Exactly solvable pieces for the spin-1 Heisenberg model on the doubled body-centred cubic lattice, J = (1, 2/3)

Spins 1 sit on the infinite doubled body-centred cubic lattice (two copies, or layers, joined site by site). Its 3D cell has two sites (A1, A2), and A1(1,0,0) is A1 shifted by (1,0,0) cells. Each cell's nine bonds form two symmetry classes:
class 1, J₁ = 1: A1–A1(1,0,0), A1–A1(0,1,0), A1–A1(0,0,1), A1–A1(1,1,1), A2–A2(1,0,0), A2–A2(0,1,0), A2–A2(0,0,1), A2–A2(1,1,1) (in a layer, making separate nets)
class 2, J₂ = 2/3: A1–A2 (rungs, making dimers)
H = Σ J Sᵢ·Sⱼ counts each bond once, with ħ = 1. Bound the ground-state energy per site, e.

Decimal bounds are rounded outwards (lower ones down, upper ones up). Gaps and percentages come from the printed numbers.

Let cₖ be the mean of ⟨S·S⟩ over class k. The classes have 4 and 1/2 bonds per site, so e = 4c₁ + (1/3)c₂. An operator inequality on a small piece, averaged over its symmetry copies, constrains c₁ and c₂ in any state. Minimizing e under such constraints gives a lower bound. A piece's sites are numbered as listed, and a sum of spins shares its letter with its quantum number.

Single bonds allow −2 ≤ c₁, c₂ ≤ 1, so e ≥ −26/3, with the optimum c = (−2, −2).

Stars.
(a) On the eight-arm star {A1, A1(1,0,0), A1(−1,0,0), A1(0,1,0), A1(0,−1,0), A1(0,0,1), A1(0,0,−1), A1(1,1,1), A1(−1,−1,−1)}, K = S₂+…+S₉ and T = S₁+K give S₁·K = (1/2)T(T+1) − (1/2)K(K+1) − 1, with minimum −9 at (K, T) = (8, 7) (next −8 at (7, 6), then −7 at (6, 5)). Its eight bonds of class 1 give 8c₁ ≥ −9, which the last optimum's −16 violates.
(b) On the nine-arm star {A1, A2, A1(1,0,0), A1(−1,0,0), A1(0,1,0), A1(0,−1,0), A1(0,0,1), A1(0,0,−1), A1(1,1,1), A1(−1,−1,−1)}, K = S₂+…+S₁₀ and T = S₁+K give S₁·K = (1/2)T(T+1) − (1/2)K(K+1) − 1, with minimum −10 at (K, T) = (9, 8) (next −9 at (8, 7), then −8 at (7, 6)). Its bonds 1–3, 1–4, 1–5, 1–6, 1–7, 1–8, 1–9, 1–10 (class 1) and 1–2 (class 2) give 8c₁ + c₂ ≥ −10, which the last optimum's −18 violates.
By (a) and (b), e = (1/6)(8c₁) + (1/3)(8c₁ + c₂) ≥ −3/2 − 10/3 = −29/6, now at c = (−9/8, −1).

Complete multipartite pieces.
(c) On the square {A1, A2(1,0,0), A2, A1(1,0,0)} (opposite corners first), K = S₁+S₂, L = S₃+S₄ and T = K+L give K·L = (1/2)T(T+1) − (1/2)L(L+1) − (1/2)K(K+1), with minimum −6 at (K, L, T) = (2, 2, 0) (next −5 at (2, 2, 1)). Its bonds 1–4, 2–3 (class 1) and 1–3, 2–4 (class 2) give 2c₁ + 2c₂ ≥ −6, which the last optimum's −17/4 satisfies.
They gain nothing, as c = (−9/8, −1) still satisfies both inequalities kept for these pieces. The other is 8c₁ ≥ −10, from equal weights on the complete bipartite graph of 2 + 4 sites {A1, A1(1,1,0), A1(1,0,0), A1(0,1,0), A1(0,0,−1), A1(1,1,1)}.

Trial states give upper bounds.
Put A2 down and A1 up, reversing with each step along the first, second or third axis. Then 8 of 8 and 1 of 1 bonds are antiparallel, so c = (−1, −1) and e ≤ −13/3 < −4.3333.
On each antiparallel bond, with i up and j down, now apply exp(−2iθ SˣᵢSʸⱼ), and write s = sin θ, u = cos θ. These gates commute, and a partner of spin S shortens a site's mean spin by u^(2S). Summing 2S over a site's partners gives m = 18. With g = uᵐ⁻¹, a gated bond's ⟨S·S⟩ is multiplied by gᵢgⱼ + s(gᵢ + gⱼ):
  c₁ = −u³⁴ − 2su¹⁷
  c₂ = −u³⁴ − 2su¹⁷
At s = 0.06, c ≈ (−1.0569, −1.0569) and e ≤ −4.5799.

Each row keeps the pieces above it, except in the last column. Gaps run from the exact fractions above to the −4.5799 of the gated state, relative to its magnitude.
pieces added | inequalities kept for these pieces (the strongest for each left side) | e ≥ | gap | e ≥ from these and single bonds
single bonds | 4 | −8.6667 | 89% | −8.6667
stars | 5 | −4.8334 | 5.5% | −4.8334
complete multipartite pieces | 2 | −4.8334 | 5.5% | −5.5834
The last column also rests on:
  for complete multipartite pieces, e = (1/6)(2c₁ + 2c₂) + (11/24)(8c₁) ≥ −1 − 55/12 = −67/12
Of the inequalities kept in all rows together, three aren't printed above, as no bound in the table needs them.

So −4.8334 ≤ e ≤ −4.5799. The gated state leaves slack 0.5448 in (a) and 0.4879 in (b). Multiplied by 1/6 and 1/3, that is 36% and 64% of the gap of 0.2535. With e ≤ −4.5799, single bonds and the lettered inequalities force −1.125 ≤ c₁ ≤ −0.978; c₂ ≤ −0.239.

Varying J₂ alone needs no new inequality. The bound is then a broken line:
J₂ | optimal c | e ≥
0 to 1 | (−9/8, −1) | −9/2 − (1/2)J₂
1 to 2 | (−1, −2) | −4 − J₂